The Hartree–Fock weight in BeS, from energy moments

BeS has a bond of 1.75 Å, with z pointing from Be to S. Ĥ is the Coulomb Hamiltonian of 8 electrons (12 more are frozen) in 8 orbitals: 5σ² 6σ² 2π⁴ of Hartree–Fock (RHF) in cc-pVTZ, and the 4 virtual combinations closest to the ANO-RCC-MB space. Its rounded integrals define a finite-basis problem, not the continuum one. Energies are in mEh, with totals counted from E(RHF) = −412.142 Eh. The Fock levels are 5σ −857 (76% on S), 6σ −414 (83% on S), 2π −335 (79% on S), 7σ −38 (94% on Be), 3π 134 (79% on Be) and 8σ 449 (64% on Be). Percentages are uncertified weights of orbitals on atoms and, below, of vectors in excitations i → a of the RHF determinant (only the largest are listed).

ψ is the lowest of 492 ¹A₁ states (in C₂v), with energy E₀. Bound w = |⟨Φ|ψ⟩|², for the RHF determinant Φ, from its Lanczos coefficients a_k (diagonal) and b_k, which encode its energy moments, and a sharp floor under the second level. Bounds are rounded outwards. Widths are taken from the printed bounds; other table entries, intermediate steps and diagnostics use unrounded values.

As exceptions, (V/D)², the share of the variance and the share of the slack come from the printed numbers.

The second ¹A₁ level (81% 6σ → 7σ), rounded down, is β = 68. A verified Cholesky factorization of Ĥ − β plus a rank-one term proves that only ψ lies below it (this step needs the whole matrix, and is not timed below). So w is Φ's whole weight below 68. These are the heaviest excitations in ψ, each with the norm V and mean energy D of its part of ĤΦ, and the first-order weight (V/D)² (all uncertified):
excitation | coupling V | energy D | (V/D)² | weight in ψ
2π² → 3π² | 126 | 752 | 0.028 | 0.028
6σ 2π → 7σ 3π | 84 | 704 | 0.014 | 0.020
6σ → 7σ | 0 | – | 0 | 0.0098
6σ 2π → 3π 8σ | 84 | 993 | 0.0072 | 0.0056
2π → 3π | 0 | – | 0 | 0.0048

Their V² make up 61% of the variance, b₁² = 221.18². With a₁ = 0, Cantelli's inequality gives w ≥ 68²/(68² + 221.18²) ≈ 0.086. Next, a₂ = 1156.88, so the Ritz values are 578.44 ∓ √(578.44² + 221.18²) = −40.84 and 1197.72. As E₀ is below the first, averaging (Ĥ − 1197.72)² in Φ gives w ≤ (221.18² + 1197.72²)/1238.56² ≈ 0.968 (Gauss). For the other side, the pivots of the Lanczos matrix minus β start from d₁ = −68, with d₂ = 1156.88 − 68 + 221.18²/68 = 1808.3. Closing the chain with a* = β + b₂²/d₂ = 68 + 662.68²/1808.3 = 310.8 makes β an eigenvalue, with the levels −144.8, 68 and 1544.5 (Gauss–Radau) and the lowest eigenvector (1, −0.6546, 0.9521). No spectrum with these moments has less weight below β (Chebyshev–Markov–Stieltjes), so w ≥ 1/(1 + 0.6546² + 0.9521²) ≈ 0.428.

Repeating this for 10 steps (1 ms to find a_k and b_k), the lowest levels also enclose E₀ (Lehmann, Ritz). The last column uses the uncertified w = 0.91332:
k | a_k | b_k | d_k | a* | E₀ ≥ | E₀ ≤ | w ≥ | w ≤ | width/(1 − w)
1 | 0 | 221 | −68 | −651 | −719.5 | 0 | 0.086 | 1 | 11
2 | 1157 | 663 | 1808 | 311 | −144.8 | −40.8 | 0.428 | 0.968 | 6.2
3 | 1969 | 1150 | 1658 | 865 | −84.7 | −49.4 | 0.663 | 0.948 | 3.3
4 | 2953 | 1590 | 2087 | 1280 | −67.5 | −52.5 | 0.784 | 0.937 | 1.8
5 | 3759 | 2045 | 2479 | 1754 | −61.3 | −53.7 | 0.843 | 0.931 | 1.0
6 | 4412 | 2232 | 2658 | 1943 | −58.5 | −54.4 | 0.874 | 0.927 | 0.61
7 | 4341 | 1952 | 2398 | 1656 | −57.0 | −54.9 | 0.893 | 0.924 | 0.36
8 | 3458 | 1670 | 1801 | 1616 | −56.4 | −55.1 | 0.902 | 0.921 | 0.22
9 | 3503 | 1624 | 1887 | 1466 | −55.99 | −55.37 | 0.907 | 0.919 | 0.14
10 | 3249 | 1594 | 1783 | 1493 | −55.81 | −55.46 | 0.9106 | 0.9172 | 0.076

At k = 3, 88% of the slack is in the lower bound, whose spectrum puts 0.31 at 68. The true second level has 0.0098, and the heaviest excited levels have 0.0098 at 68 (81% 6σ → 7σ), 0.020 at 260 (58% 2π → 3π) and 0.011 at 562 (55% 6σ → 8σ), uncertified. Lowering β to 6 or −31 would leave w ≥ 0.321 or 0.035. Knowing E₀ = −55.66 would give Eckart's w ≥ 68/123.66 ≈ 0.549, and Gordon's w ≤ 1/(1 + (55.66/221.18)²) ≈ 0.941, and then [0.831, 0.927] at k = 2, [0.883, 0.922] at k = 3 and [0.900, 0.919] at k = 4.

Varying Be–S, with new orbitals each time:
Be–S | b₁ | a₂ | b₂ | β | w ≥ (Cantelli) | w at k = 2 | w later | heaviest excitation
1.50 Å | 213 | 1254 | 654 | 90 | 0.151 | [0.559, 0.974] | [0.9373, 0.9414] at k = 10 | 2.5% 2π² → 3π²
1.75 Å | 221 | 1157 | 663 | 68 | 0.086 | [0.428, 0.968] | [0.9120, 0.9162] at k = 11 | 2.8% 2π² → 3π²
2.00 Å | 220 | 1023 | 653 | 44 | 0.038 | [0.290, 0.960] | [0.8778, 0.8808] at k = 12 | 3.1% 6σ 2π → 7σ 3π
2.40 Å | 191 | 769 | 520 | 21 | 0.011 | [0.200, 0.948] | [0.7934, 0.7968] at k = 16 | 5.3% 6σ 2π → 7σ 3π
2.80 Å | 171 | 671 | 411 | −14 | none | [0.045, 0.946] | [0.7617, 0.7665] at k = 20 | 6.1% 6σ 2π → 7σ 3π

So w falls at each step from 1.50 Å to 2.80 Å.